Quantum Max Cut on a graph with 6 vertices and 12 edges, with weights

On 6 qubits, hᵢⱼ = (1 − SWAPᵢⱼ)/2 projects on a singlet. Bound the top eigenvalue λ of Σ w hᵢⱼ over the 12 edges:
w = 3 on 1–2, 1–4, 1–5, 2–3, 2–6, 3–4, 3–5, 4–6, 5–6
w = 2 on 2–4, 2–5, 4–5

Bounds are rounded outwards (lower ones down, upper ones up). Percentages come from the printed bounds, and the share of λ that the matching achieves is rounded down.

Any state's score bounds λ from below. A maximum cut, {1,3,6} | {2,4,5}, misses 2–4, 2–5, 4–5, and scores 27/2 as a product state. Singlets on the matching 1–5, 2–6, 3–4 leave 1/4 on the other edges, and score 9 + 24/4 = 15.

From above, a star of d edges has Σh ≤ (d+1)/2, so the positive parts of 2⟨h⟩ − 1 form a fractional matching. Its dual, yᵢ + yⱼ ≥ w with y = 2 on {1,3,6} and 1 on {2,4,5}, gives λ ≤ (33 + 9)/2 = 21.

Squares of Hermitian operators are nonnegative, and expand by h² = h and {hᵢⱼ, hᵢₖ} = (hᵢⱼ + hᵢₖ − hⱼₖ)/2. Images are under the 36 symmetries generated by (4 5), (3 6), (2 4) and (1 3).
  (2 − (h₁₂ + h₂₃ + h₂₄ + h₂₅ + h₂₆))² = 4 − (h₁₂ + h₂₃ + h₂₄ + h₂₅ + h₂₆) − 0.5(h₁₃ + h₁₄ + h₁₅ + h₁₆ + h₃₄ + h₃₅ + h₃₆ + h₄₅ + h₄₆ + h₅₆), weight 3, 3 images
The weighted sum is ≥ 0, with constant 3×3×4 = 36. Dropping non-edges, each coefficient of −h should reach 2w:
  9 edges like 1–2: 3×1 + 2×3×0.5 = 6
  2–4, 2–5, 4–5: 2×3×1 + 3×0.5 = 7.5
So λ ≤ 36/2 = 18.

An eigenstate of total spin 0 attains this, so λ = 18 exactly, and the stars are 17% off. At level k of a hierarchy, a semidefinite program finds the best sum of squares of degree-k polynomials in Paulis or swaps:
  Pauli level 1 (3 moments): λ ≤ 24.0001, 33% off
  swap level 1 (7 moments): λ ≤ 18.00001, <0.001% off

Total spin 3 scores 0. For each lower total spin S, the top eigenvalue, and its bound from swap level 1 with ⟨hS²⟩ = S(S+1)⟨h⟩ imposed:
  S = 2, irrep [5,1], dimension 6 − 1 = 5: 9; bound 9.001
  S = 1, irrep [4,2], dimension 15 − 6 = 9: 15; bound 15.001
  S = 0, irrep [3,3], dimension 20 − 15 = 5: 18; bound 18.001
Only S = 0 has a bound reaching λ.

By the printed squares alone, the matching achieves 15/18 ≥ 83.3% of λ.